The transverse-field Ising model on a gyroelongated hexagonal pyramid, at Γ = 3

With Pauli matrices on 13 sites, H = C − Γ Σ Xᵢ and C = Σ J ZᵢZⱼ over 30 bonds:
J = −1 on the path 1–2–…–12, 1–6, 1–7, 1–8, 1–13, 2–8, 2–9, 2–13, 3–9, 3–10, 3–13, 4–10, 4–11, 4–13, 5–11, 5–12, 5–13, 6–12, 6–13, 7–12
Bound the lowest energy E₀.

Bounds are rounded outwards (lower ones down, upper ones up), and the values g(b) are rounded down before they are summed. Errors come from the printed bounds.

C is least, −30, in 2 configurations, such as all up. So −30 − 13×3 = −69 ≤ E₀ ≤ −39, the energy with every X = 1. Give each site half of its bonds' energy, of size at most ½Σ|J|. Xᵢ anticommutes with that, so E₀ ≥ −6×√(3² + 2²) − 6×√(3² + 2.5²) − √(3² + 3²) ≥ −49.307.

No off-diagonal element is positive, so E₀ ≥ min Hψ/ψ over configurations, for any ψ > 0 (Barta). Take ψ = r^(C/2) with r = 0.828. If flipping site i raises C by 2bᵢ, then Hψ/ψ = Σ g(bᵢ) with g(b) = −b/2 − 3×0.828ᵇ, which is at least −3.967 at b = 6, −3.668 at 5, −3.411 at 4, −3.203 at 3, −3.057 at 2, −2.984 at 1, −3 at 0, −3.124 at −1, −3.376 at −2, −3.785 at −3, −4.383 at −4, −5.209 at −5, −6.31 at −6. The worst configuration at 9 of the 19 values of C:
C | configurations | down spins of the worst | Hψ/ψ
−30 | 2 | {} | g(6) + 6g(5) + 6g(4) ≥ −46.441
−22 | 12 | {7} | g(6) + 4g(5) + 3g(4) + 2g(3) + 2g(2) + g(−4) ≥ −45.775
−20 | 12 | {1} | 3g(5) + 5g(4) + 2g(3) + 2g(2) + g(−5) ≥ −45.788
−18 | 14 | {1…12} | 6g(4) + 6g(3) + g(−6) ≥ −45.994
−12 | 156 | {2,7} | 2g(5) + 3g(4) + 2g(3) + 2g(2) + g(1) + g(0) + g(−4) + g(−5) ≥ −45.665
−6 | 534 | {7,9,11} | g(6) + 6g(3) + 3g(0) + 3g(−4) ≥ −45.334
0 | 1148 | {1,3,5} | 6g(2) + 3g(1) + g(0) + 3g(−5) ≥ −45.921
6 | 834 | {1…7,9,11} | 6g(1) + 3g(0) + 3g(−4) + g(−6) ≥ −46.363
12 | 8 | {1,3,5,7,9,11} | g(0) + 3g(−1) + 6g(−2) + 3g(−3) ≥ −43.983
The other 10 values of C give at least −45.943, so Barta's bound is E₀ ≥ −46.441.

The eigenvector certifies −43.58083 ≤ E₀ ≤ −43.58082. It has mean X ≈ 0.75, and weight ≈ 0.14 on the 2 minima of C. Optimized Barta and Rayleigh bounds, with sizes counted after symmetry, and errors from that upper end relative to the 4.58082 that it gains below −39:
  log ψ ∝ C (1 parameter): −46.405 (62%) and −43.079 (11%)
  a weight per bond (4 parameters): −46.323 (60%) and −43.088 (11%)
  + ZᵢZⱼ at distance 2 (9 parameters): −45.194 (35%) and −43.482 (2.2%)
  + all ZᵢZⱼ (11 parameters): −44.567 (22%) and −43.510 (1.5%)
  + any function of each bᵢ (20 parameters, 0.2 s): −44.024 (9.7%) and −43.564 (0.37%)
Minimizing ⟨H⟩ subject only to ⟨O†O⟩ ≥ 0 needs no enumeration. It gives −44.325 (16%; 36 moments) with O spanned by 1 and single Paulis, −44.325 (16%; 99 moments) with bond ZZ too and −43.692 (2.4%; 779 moments, 2 s) with all bond strings.

The two simple lower bounds at other fields, each retuned:
Γ | anticommutation ≥ | r | Barta ≥ | E₀ ≤
0.25 | −30.18 | 0.53 | −30.19 | −30.08
1 | −32.74 | 0.67 | −32.11 | −31.43
10 | −133.48 | 0.9482 | −131.77 | −130.83